Weighted clusters for the SU(4) Heisenberg model on a five-coordinated tetragonal net, J = (1, 1, 1)

SU(4) spins, each with four colours, sit on an infinite five-coordinated tetragonal net. Its 3D cell has eight sites (A1 to A8), and A1(0,0,1) is A1 shifted by (0,0,1) cells. Each cell's 20 bonds form three symmetry classes:
class 1, J₁ = 1: A1–A1(0,0,1), A2–A2(0,0,1), A3–A3(0,0,1), A4–A4(0,0,1), A5–A5(0,0,1), A6–A6(0,0,1), A7–A7(0,0,1), A8–A8(0,0,1) (making chains)
class 2, J₂ = 1: A1–A3, A1–A6, A2–A4, A2–A7, A3–A5, A4–A8, A5–A6, A7–A8 (making squares)
class 3, J₃ = 1: A1–A2, A3–A4(−1,0,−1), A5–A8(−1,−1,0), A6–A7(0,−1,−2) (making dimers)
H = Σ J Pᵢⱼ counts each bond once. Pᵢⱼ swaps two sites' colours. Bound the ground-state energy per site, e.

Bounds are rounded outwards (lower ones down, upper ones up), and a tiny safety margin can shift even round values. Unless stated otherwise, gaps and percentages come from the printed numbers.

Let p₁, p₂, p₃ be the means of ⟨P⟩ over each class. Then e = p₁ + p₂ + 0.5 p₃. The contents of Young diagrams with at most four rows show 2p₁ + 2p₂ + p₃ ≥ −3 on a five-arm star (A1, A2, A3, A6, A1(0,0,1), A1(0,0,−1)). Multiplying by 0.5 gives e ≥ −1.5000.

Any state bounds e from above. These repeat a unit along the given cell vectors, perhaps with commuting or disjoint gates on top, so that interval arithmetic can evaluate them on the infinite lattice.
optimized unit | repeated by | e ≤
16 unentangled spins | (1,0,0) (0,1,0) (0,0,2) | 10⁻⁶
two 8-site clusters | (1,0,0) (0,1,0) (0,0,2) | −0.8198
two 8-site clusters joined by eight 2-site gates | (1,0,0) (0,1,0) (0,0,2) | −0.8199

For Anderson's cluster bound, spread one cell's total couplings, 8 for p₁, 8 for p₂ and 4 for p₃, over the matching terms in a cluster, to make an operator W. Averaged over its symmetry copies, ⟨W⟩ = 8e in the ground state, so e ≥ λ/8 for its lowest eigenvalue λ. The weights can be tuned, and other terms added with weights that cancel over equivalent places, since neither changes that average. These are four of 20 clusters tried with tuned weights, each the best trade-off of bound and simplicity in its size range, except II, picked as a weaker contrast:
I, A1 with its five neighbours and one further site: A1, A1(0,0,−1), A1(0,0,1), A2, A3, A6, A5
II, a hexagon with one of its 14 neighbours: A1, A3, A5, A5(0,0,1), A6(0,0,1), A1(0,0,1), A4(−1,0,−1)
III, A1 with its five neighbours and three further sites: A1, A1(0,0,−1), A1(0,0,1), A2, A2(0,0,−1), A3, A6, A3(0,0,1), A6(0,0,1)
IV, A1 with its five neighbours and four further sites: A1, A1(0,0,−1), A1(0,0,1), A2, A3, A6, A5, A2(0,0,−1), A3(0,0,1), A6(0,0,1)

The table has certified lower bounds on e, with the number of free weights in brackets. The gap is from a row's best bound to the best trial state's energy, relative to 1.4449, that state's depth below the infinite-temperature energy 0.625.
cluster | sites | bonds by class | equal weights | tuned weights | added pair terms | added three-site terms | gap | seconds
I | 7 | 2+4+1 | −1.9148 | −1.5001 (2) | −1.5001 (4) | −1.5001 (6) | 47% | 0.4
II | 7 | 2+4+1 | −2.0797 | −2.0794 (1) | −2.0764 (3) | −2.0764 (6) | 87% | 0.4
III | 9 | 5+4+2 | −1.6965 | −1.4613 (5) | −1.4586 (9) | not run | 44% | 1
IV | 10 | 5+6+2 | −1.7085 | −1.4419 (6) | −1.4095 (14) | not run | 41% | 7
On IV, tuned weights close 30% of the gap from −1.7085 and added pair terms 3.6%.

Number the sites of IV from 1 to 10. Each row's terms share its weight evenly.
for | terms | equal weight | mean in a ground state of that W | tuned weight
p₁ | 1–2 | 1.6 | −0.693 | 2.9
p₁ | 1–3 | 1.6 | −0.351 | 3.5
p₁ | 4–8 | 1.6 | −0.968 | 0.9
p₁ | 5–9, 6–10 | 3.2 | −0.822 | 0.7
p₂ | 1–5, 1–6 | 8/3 | −0.223 | 6.6
p₂ | 3–9, 3–10 | 8/3 | −0.696 | 0.9
p₂ | 5–7, 6–7 | 8/3 | −0.706 | 0.5
p₃ | 1–4 | 2 | −0.756 | 3.9
p₃ | 2–8 | 2 | −0.986 | 0.1
Equal weights let p₁ be −0.968 on 4–8 but −0.351 on the equivalent 1–3. Tuning gives these two terms the weights 0.90 and 3.5, and both means become −0.566 in a mixture of the tuned W's lowest states. For the Young diagrams [3,3,3,1], [3,3,2,2], [4,2,2,2], [4,3,2,1], [5,2,2,1], W's lowest levels are −11.5380, −11.4540, −11.4142, −11.4138, −11.1231, and no other sector goes below the least of them. With these rounded weights, interval Cholesky factorization proves W ≥ −11.5380, so e ≥ −1.4423. The table's −1.4419 comes from a separate certificate, with the weights tuned to seven decimals.

That optimum still tells apart operators that the lattice makes equivalent. Added terms equalize the sets (a), (b) and (c) in turn, each the best of up to four tried, using four of the eight further free weights.
set | added terms | mean just before its turn | weight
(a) | P on 1–9, 1–10 | 0.250 | 0.33
(a) | P on 2–5, 2–6 | 0.252 | 0.27
(a) | P on 7–9, 7–10 | −0.183 | −0.6
(b) | P on 1–8 | 0.174 | 0.43
(b) | P on 3–4 | −0.081 | −0.43
(c) | P on 4–9, 4–10 | 0.306 | −0.25
(c) | P on 5–8, 6–8 | 0.450 | 0.25
The nine earlier weights are now 2.71, 3.64, 0.35, 1.3, 6.32, 0.62, 1.06, 3.63, 0.37. With this rounding, W ≥ −11.2983, so e ≥ −1.4123, a gain of 0.03. With unrounded weights, the three steps bring 74%, 15% and 11% of the gain. The table's −1.4095 comes from a separate certificate, with all 14 free weights tuned to seven decimals.

The best lower bound is the table's entry for IV with added pair terms, whose certificate isn't printed. So −1.4095 ≤ e ≤ −0.8199, which is 0.8199 to 1.4095 below the unentangled state's 0.
uncertified mean | optimum of cluster IV | best trial state | difference × coefficient in e
p₁ | −0.6091 | −0.2303 | 0.3788
p₂ | −0.4659 | −0.7121 | −0.2462
p₃ | −0.6691 | 0.2449 | 0.4570
The last column adds up to 0.5896, which is cluster IV's gap.

Retuning cluster I, without added terms, at other values of J₂ gives these bounds, beside its uncertified means:
J₂ | e ≥ | p₁ | p₂ | p₃
0.25 | −1.4550 | −0.99 | 0.11 | −0.99
0.5 | −1.4431 | −0.96 | −0.01 | −0.96
0.75 | −1.4599 | −0.91 | −0.12 | −0.91
1.25 | −1.6388 | −0.61 | −0.58 | −0.61
1.5 | −1.7891 | −0.57 | −0.63 | −0.57
2 | −2.1343 | −0.41 | −0.76 | −0.41
Used as a trial state at another J₂, the original ground state has energy e + (p₂)(J₂ − 1), which can't be below that row's bound. Since e ≤ −0.8199, J₂ = 0.25 gives p₂ ≤ (−1.4550 + 0.8199)/(−0.75) ≤ 0.847.